From D towards DQG, one inequality at a time: formic anhydride (C₂H₂O₃), (4e, 4o)

The model geometry is planar C2v, with these bond lengths in Å: C1–O1, C2–O3 1.18; C1–O2, C2–O2 1.36; C1–H1, C2–H2 1.10. Angles: C2–O2–C1 123°, O1–C1–O2 128°, H1–C1–O2 107°. Dihedral: C2–O2–C1–O1 0°. H is the Coulomb Hamiltonian of 4 electrons in the 4 natural orbitals of a ¹A₁ CASSCF/cc-pVDZ solution, with 17 inner orbitals (9 a₁, 1 b₁, 7 b₂) kept full. This finite model is defined by its integrals in double precision, and its lower bounds say nothing about the continuum.

Orbitals (C2v labels; main atomic weights):
1 (a₂): π(C1–O1, C2–O3); O1/O3 2p 62%, C 2p 38%
2 (b₁): π(C1–O1, C2–O3); O1/O3 2p 70%, C 2p 26%
3 (a₂): π*(C1–O1, C2–O3); C 2p 60%, O1/O3 2p 37%
4 (b₁): π*(C–O); C 2p 58%, O1/O3 2p 28%

The determinant Φ with occupations |2200⟩ lies at −301.5072 hartree. E is H's lowest singlet eigenvalue, in millihartree (mEh) from there, and −E will be called the correlation energy. Starting from the D lower bound, how much does each short violated inequality of type Q or G buy?

Energy bounds are rounded outwards (lower ones down, upper ones up). The gaps and percentages that follow come from the printed numbers.

⟨H⟩ is linear in the one- and two-electron density matrices (the moments), so its minimum under conditions that every state obeys is a lower bound, here certified in interval arithmetic. The minimizing moments are called the optimum. With annihilators a, occupations n = a†a and their total N, ⟨B†B⟩ ≥ 0 for any linear combination B of monomials aa (D), a†a† (Q) or a†a (G). The moments are spin-invariant, and obey the sum rules ⟨X(N − 4)⟩ = ⟨XS_z⟩ = 0 for X = 1 or a†a.

Full CI (12 ¹A₁ functions) gives a state Ψ with the leading weights |2200⟩ 0.939, |1111⟩ 0.030, |2020⟩ 0.0094, |0220⟩ 0.0093, |2002⟩ 0.0064, |0202⟩ 0.0055 and occupations 1.939, 1.937, 0.069, 0.055. Ψ proves E ≤ −63.4552 and is numerically exact, so a lower bound's gap to that is its own slack. D gives E ≥ −931.2, a gap of 1367% of the correlation energy, and DQG gives E ≥ −63.5117 (0.089%, in 0.06 s). Each step below finds a few monomials that expose a violation in the last optimum, imposes the condition on all their combinations (a small block of its matrix), and minimizes again. Progress is given as a share of the way from D to DQG. Moments are uncertified, and those of the D optimum include the occupations 1.871, 1.916, 0.129, 0.084.

Step 1. The optimum violates G on orbitals 1, 2 [π(C1–O1, C2–O3)]. Take B₁ = a†₁↑a₂↑ and B₂ = a†₂↓a₁↓.
rounded mean of | Ψ | D
B₁†B₁ = (1−n₁↑)n₂↑ = n₂↑ − n₁↑n₂↑ | 0.030 | 0.063
B₂†B₂ = n₁↓(1−n₂↓) = n₁↓ − n₁↓n₂↓ | 0.031 | 0.041
B₁†B₂ = a†₂↑a₁↑a†₂↓a₁↓ = a†₂↑a†₂↓a₁↓a₁↑ | 0.015 | −1.342
In the last column the cross term's size exceeds the Cauchy–Schwarz limit √(0.063×0.041) = 0.051. For B = B₁ + B₂, ⟨B†B⟩ = 0.063 + 0.041 − 2×1.342 = −2.580, against 0.091 in Ψ. Then E ≥ −482.5, up by 448.7, and 52% of the way.

Step 2. The optimum violates G on orbitals 1, 2 [π(C1–O1, C2–O3)] and 3 [π*(C1–O1, C2–O3)]. Take B₁ = a†₁↑a₂↑ and B₂ = a†₂↓a₃↓.
rounded mean of | Ψ | after step 1
B₁†B₁ = (1−n₁↑)n₂↑ = n₂↑ − n₁↑n₂↑ | 0.030 | 0.258
B₂†B₂ = (1−n₂↓)n₃↓ = n₃↓ − n₂↓n₃↓ | 0.017 | 0.067
B₁†B₂ = a†₂↑a₁↑a†₂↓a₃↓ = a†₂↑a†₂↓a₃↓a₁↑ | 0.000 | 0.477
In the last column the cross term's size exceeds the Cauchy–Schwarz limit √(0.258×0.067) = 0.131. For B = B₁ − B₂, ⟨B†B⟩ = 0.258 + 0.067 − 2×0.477 = −0.629, against 0.047 in Ψ. Then E ≥ −387.1, up by 95.4, and 63% of the way.

Step 3. The optimum violates Q on orbitals 1, 2 [π(C1–O1, C2–O3)]. For B = a†₁↑a†₂↓, B†B = (1−n₁↑)(1−n₂↓) = 1 − n₁↑ − n₂↓ + n₁↑n₂↓ has the mean 0.016 in Ψ, but −0.273 in that optimum. Then E ≥ −344.9, up by 42.2, and 68% of the way.

Step 4. The optimum violates Q on orbitals 1, 2 [π(C1–O1, C2–O3)] and 3 [π*(C1–O1, C2–O3)]. Take B₁ = a†₂↓a†₃↑ and B₂ = a†₁↑a†₂↓.
rounded mean of | Ψ | after step 3
B₁†B₁ = (1−n₂↓)(1−n₃↑) = 1 − n₂↓ − n₃↑ + n₂↓n₃↑ | 0.013 | 0.177
B₂†B₂ = (1−n₁↑)(1−n₂↓) = 1 − n₁↑ − n₂↓ + n₁↑n₂↓ | 0.016 | 0.000
B₁†B₂ = (1 − n₂↓)a†₁↑a₃↑ | 0.000 | −0.321
In the last column B₂ has a mean square of about zero, which by Cauchy–Schwarz leaves no room for such a cross term. For B = B₁ + B₂, ⟨B†B⟩ = 0.177 + 0.000 − 2×0.321 = −0.465, against 0.029 in Ψ. Then E ≥ −260.6, up by 84.3, and 77% of the way.

Step 5. The optimum violates Q on orbitals 1, 2 [π(C1–O1, C2–O3)]. Take B₁ = a†₁↑a†₁↓ and B₂ = a†₂↑a†₂↓.
rounded mean of | Ψ | after step 4
B₁†B₁ = (1−n₁↑)(1−n₁↓) = 1 − n₁↑ − n₁↓ + n₁↑n₁↓ | 0.016 | 0.057
B₂†B₂ = (1−n₂↑)(1−n₂↓) = 1 − n₂↑ − n₂↓ + n₂↑n₂↓ | 0.017 | −0.055
B₁†B₂ = a₁↓a₁↑a†₂↑a†₂↓ = a†₂↑a†₂↓a₁↓a₁↑ | 0.015 | −0.330
The last column's −0.055 for B₂ is already impossible, and the cross term makes it worse. For B = B₁ + B₂, ⟨B†B⟩ = 0.057 − 0.055 − 2×0.330 = −0.658, against 0.063 in Ψ. Then E ≥ −207.7, up by 52.9, and 83% of the way.

Step 6. The optimum violates G on orbitals 1, 2 [π(C1–O1, C2–O3)] and 4 [π*(C–O)]. Take B₁ = a†₁↑a₁↓ and B₂ = a†₂↑a₄↓.
rounded mean of | Ψ | after step 5
B₁†B₁ = (1−n₁↑)n₁↓ = n₁↓ − n₁↑n₁↓ | 0.015 | 0.033
B₂†B₂ = (1−n₂↑)n₄↓ = n₄↓ − n₂↑n₄↓ | 0.014 | −0.004
B₁†B₂ = a†₁↓a₁↑a†₂↑a₄↓ = a†₁↓a†₂↑a₄↓a₁↑ | 0.000 | −0.194
The last column's −0.004 for B₂ is already impossible, and the cross term makes it worse. For B = B₁ + B₂, ⟨B†B⟩ = 0.033 − 0.004 − 2×0.194 = −0.359, against 0.029 in Ψ. Then E ≥ −203.4, up by 4.3, and 84% of the way.

Step 7. The optimum violates G on orbitals 1, 2 [π(C1–O1, C2–O3)], 3 [π*(C1–O1, C2–O3)] and 4 [π*(C–O)]. Take B₁ = a†₁↑a₃↓ and B₂ = a†₂↑a₄↓.
rounded mean of | Ψ | after step 6
B₁†B₁ = (1−n₁↑)n₃↓ = n₃↓ − n₁↑n₃↓ | 0.017 | 0.221
B₂†B₂ = (1−n₂↑)n₄↓ = n₄↓ − n₂↑n₄↓ | 0.014 | 0.115
B₁†B₂ = a†₃↓a₁↑a†₂↑a₄↓ = −a†₂↑a†₃↓a₄↓a₁↑ | 0.015 | 0.302
In the last column the cross term's size exceeds the Cauchy–Schwarz limit √(0.221×0.115) = 0.159. For B = B₁ − B₂, ⟨B†B⟩ = 0.221 + 0.115 − 2×0.302 = −0.268, against 0.001 in Ψ. Then E ≥ −181.5, up by 21.9, and 86% of the way.

Step 8. The optimum violates G on orbitals 1, 2 [π(C1–O1, C2–O3)] and 4 [π*(C–O)]. Take B₁ = a†₂↓a₁↓ and B₂ = a†₁↑a₄↑.
rounded mean of | Ψ | after step 7
B₁†B₁ = n₁↓(1−n₂↓) = n₁↓ − n₁↓n₂↓ | 0.031 | 0.153
B₂†B₂ = (1−n₁↑)n₄↑ = n₄↑ − n₁↑n₄↑ | 0.013 | 0.088
B₁†B₂ = a†₁↓a₂↓a†₁↑a₄↑ = −a†₁↑a†₁↓a₄↑a₂↓ | 0.000 | 0.302
In the last column the cross term's size exceeds the Cauchy–Schwarz limit √(0.153×0.088) = 0.116. For B = B₁ − B₂, ⟨B†B⟩ = 0.153 + 0.088 − 2×0.302 = −0.363, against 0.044 in Ψ. Then E ≥ −172.9, up by 8.6, and 87% of the way.

Step 9. The optimum violates G on orbitals 1, 2 [π(C1–O1, C2–O3)] and 3 [π*(C1–O1, C2–O3)]. Take B₁ = a†₃↑a₂↑, B₂ = a†₁↑a₂↑ and B₃ = a†₂↓a₃↓.
rounded mean of | Ψ | after step 8
B₁†B₁ = n₂↑(1−n₃↑) = n₂↑ − n₂↑n₃↑ | 0.951 | 0.613
B₂†B₂ = (1−n₁↑)n₂↑ = n₂↑ − n₁↑n₂↑ | 0.030 | 0.191
B₃†B₃ = (1−n₂↓)n₃↓ = n₃↓ − n₂↓n₃↓ | 0.017 | 0.188
B₁†B₂ = −n₂↑a†₁↑a₃↑ | 0.000 | 0.211
B₁†B₃ = a†₂↑a₃↑a†₂↓a₃↓ = a†₂↑a†₂↓a₃↓a₃↑ | −0.096 | −0.327
B₂†B₃ = a†₂↑a₁↑a†₂↓a₃↓ = a†₂↑a†₂↓a₃↓a₁↑ | 0.000 | 0.190
For B = B₁ − B₂ + B₃, the last column gives ⟨B†B⟩ = 0.613 + 0.191 + 0.188 − 2×0.211 − 2×0.327 − 2×0.190 = −0.464, against 0.806 in Ψ. Then E ≥ −155.8, up by 17.1, and 89% of the way.

Step 10. The optimum violates Q on orbitals 1, 2 [π(C1–O1, C2–O3)] and 4 [π*(C–O)]. Take B₁ = a†₂↑a†₂↓, B₂ = a†₂↑a†₄↓ and B₃ = a†₁↑a†₁↓.
rounded mean of | Ψ | after step 9
B₁†B₁ = (1−n₂↑)(1−n₂↓) = 1 − n₂↑ − n₂↓ + n₂↑n₂↓ | 0.017 | 0.145
B₂†B₂ = (1−n₂↑)(1−n₄↓) = 1 − n₂↑ − n₄↓ + n₂↑n₄↓ | 0.017 | 0.141
B₃†B₃ = (1−n₁↑)(1−n₁↓) = 1 − n₁↑ − n₁↓ + n₁↑n₁↓ | 0.016 | 0.137
B₁†B₂ = −(1 − n₂↑)a†₄↓a₂↓ | 0.000 | 0.068
B₁†B₃ = a₂↓a₂↑a†₁↑a†₁↓ = a†₁↑a†₁↓a₂↓a₂↑ | 0.015 | −0.141
B₂†B₃ = a₄↓a₂↑a†₁↑a†₁↓ = a†₁↑a†₁↓a₄↓a₂↑ | 0.000 | 0.150
For B = B₁ − B₂ + B₃, the last column gives ⟨B†B⟩ = 0.145 + 0.141 + 0.137 − 2×0.068 − 2×0.141 − 2×0.150 = −0.295, against 0.080 in Ψ. Then E ≥ −145.7, up by 10.1, and 91% of the way.

Some later steps, taken in the same way:
step | type | the block's lowest eigenvalue | E ≥ | of the way | gap over −E
15 | Q | −0.022 | −114.9 | 94% | 81%
20 | G | −0.011 | −98.8 | 96% | 56%
30 | Q | −0.0039 | −91.1 | 97% | 44%
35 | G | −0.00038 | −90.2 | 97% | 42%

At step 10, withdrawing the block of step 1, 2, 3, 4, 5, 6, 7, 8, 9 or 10 would cost 44.1, under 0.1, under 0.1, 61.2, under 0.1, 18.3, 18.4, under 0.1, 16.7 or 10.1 mEh. After step 35 the search finds nothing more to add. After step 35, the whole matrices still have an eigenvalue of −0.059 in Q and −0.054 in G.